Bottom of the lowest band, from local energies, in an orthorhombic lattice with space group Pnma

A particle in the infinite continuum has H = −∇² + V, where

V = −2.5 C₁ + 2 C₂ − 2 C₃
C₁ = cos x cos z
C₂ = sin y sin z
C₃ = sin 2x sin y

The coordinates are the phases bᵢ·r of the cell's reciprocal basis, so ∇² = ∂x² + 1.5∂y² + 2∂z², with energies in units of ħ²b₁²/2m. Reciprocal vectors G = (h, j, l) have integer entries, and |G|² = h² + 1.5j² + 2l². Bound the least energy E₀, which is measured from V's mean.

Bounds are rounded outwards (lower ones down, upper ones up). Percentages come from the printed numbers.

Term by term V ≥ −(2.5×1 + 2×1 + 2×1) = −6.5, and subdividing the cell proves V ≥ v = −4.75. To improve on E₀ ≥ −4.75, write H = (∇ + ∇S)†·(∇ + ∇S) + ε, with S real and periodic. Here ε = V + ∇²S − |∇S|² is the local energy of exp(−S). The first term is nonnegative and annihilates exp(−S), so min ε ≤ E₀ ≤ max ε (Barta).

Build S from C₁, C₂ and C₃. Each symmetrized wave C below has −∇²C = tC, so its coefficient in ∇Cᵢ·∇Cⱼ is that in CᵢCⱼ times (tᵢ + tⱼ − t)/2.

wave | t | size at most
C₁ | 3 | 1
C₂ | 3.5 | 1
C₃ | 5.5 | 1
C₄ = cos 2x | 4 | 1
C₅ = sin x sin y cos z | 4.5 | 1
C₆ = sin 2x sin z | 6 | 1
C₇ = cos 2y | 6 | 1
C₈ = cos 2z | 8 | 1
C₉ = cos x sin y sin 2z | 10.5 | 1
C₁₀ = sin 2x cos 2y sin z | 12 | 1
C₁₁ = cos 2x cos 2z | 12 | 1
C₁₂ = sin 3x sin y cos z | 12.5 | 1
C₁₃ = cos 2y cos 2z | 14 | 1
C₁₄ = cos 4x | 16 | 1
C₁₅ = cos 4x cos 2y | 22 | 1

C₁² = 1/4 + (1/4) C₄ + (1/4) C₈ + (1/4) C₁₁, so |∇C₁|² = 3/4 + (1/4) C₄ − (1/4) C₈ − (3/4) C₁₁
C₁C₂ = (1/2) C₉, so ∇C₁·∇C₂ = −C₉
C₁C₃ = (1/2) C₅ + (1/2) C₁₂, so ∇C₁·∇C₃ = C₅ − C₁₂
C₂² = 1/4 − (1/4) C₇ − (1/4) C₈ + (1/4) C₁₃, so |∇C₂|² = 7/8 − (1/8) C₇ + (1/8) C₈ − (7/8) C₁₃
C₂C₃ = (1/2) C₆ − (1/2) C₁₀, so ∇C₂·∇C₃ = (3/4) C₆ + (3/4) C₁₀
C₃² = 1/4 − (1/4) C₇ − (1/4) C₁₄ + (1/4) C₁₅, so |∇C₃|² = 11/8 − (5/8) C₇ + (5/8) C₁₄ − (11/8) C₁₅

For S = s₁C₁ + s₂C₂ + s₃C₃, ε has mean −0.75 s₁² − 0.875 s₂² − 1.375 s₃², and its terms include C₁ times −2.5 − 3 s₁, C₂ times 2 − 3.5 s₂ and C₃ times −2 − 5.5 s₃.

The coefficients −5/6, 4/7 and −4/11 would make ∇²S cancel V. Tuned for a term-by-term estimate, S = −0.17 C₁ + 0.52 C₂ − 0.36 C₃ gives
ε = −0.436475 − 1.99 C₁ + 0.18 C₂ − 0.02 C₃ − 0.007225 C₄ − 0.1224 C₅ + 0.2808 C₆ + 0.1148 C₇ − 0.026575 C₈ − 0.1768 C₉ + 0.2808 C₁₀ + 0.021675 C₁₁ + 0.1224 C₁₂ + 0.2366 C₁₃ − 0.081 C₁₄ + 0.1782 C₁₅.
The waves add up to at most 3.8393 in size, so E₀ ≥ −4.276.

Tuned for the true minimum, S = −0.46 C₁ + 0.36 C₂ − 0.3 C₃ gives
ε = −0.39585 − 1.12 C₁ + 0.74 C₂ − 0.35 C₃ − 0.0529 C₄ − 0.276 C₅ + 0.162 C₆ + 0.07245 C₇ + 0.0367 C₈ − 0.3312 C₉ + 0.162 C₁₀ + 0.1587 C₁₁ + 0.276 C₁₂ + 0.1134 C₁₃ − 0.05625 C₁₄ + 0.12375 C₁₅.
At (0, π/2, 0), ε ≈ −1.739, and subdivision proves −1.758 ≤ ε ≤ 1.52 everywhere.

Since min ε is concave in S, it can be maximized numerically, and then proved by subdivision. The listed waves join S in order of their terms' sizes in the last ε above. The shortfall is measured from the upper end of −0.9169 ≤ E₀ ≤ −0.9168, which Ritz's method and a Schur complement give in 567 fully symmetric functions (the ground state is positive, so it has that symmetry).

waves in S | rounded coefficients of C₁, C₂, C₃ | E₀ ≥ | relative shortfall | time
C₁, C₂ and C₃ | −0.46, 0.36, −0.30 | −1.757 | 92% | 78 ms
+ C₅, C₉ | −0.58, 0.46, −0.27 | −1.503 | 64% | 0.2 s
+ C₆, C₁₀, C₁₂ | −0.62, 0.48, −0.27 | −1.461 | 59% | 0.4 s
+ C₄, C₇, C₈, C₁₁, C₁₃, C₁₄, C₁₅ | −0.67, 0.49, −0.34 | −1.097 | 20% | 2.5 s
+ 15 more from the previous row's ε | −0.74, 0.52, −0.35 | −0.996 | 8.6% | 0.9 s

Add one wave to C₁, C₂ and C₃ and optimize again, for six of the twelve others. C₅ with a rounded coefficient of −0.039 gives E₀ ≥ −1.627 (removing 15% of the shortfall), C₁₁ with 0.020 gives −1.642 (14%) and C₁₂ with 0.018 gives −1.620 (16%). C₆, C₉ and C₁₀ each remove little or nothing.

Second-order perturbation theory gives −2.5²×(1/4)/3 − 2²×(1/4)/3.5 − 2²×(1/4)/5.5 ≈ −0.9884, which is provably too low, by about 7.8% of |E₀|.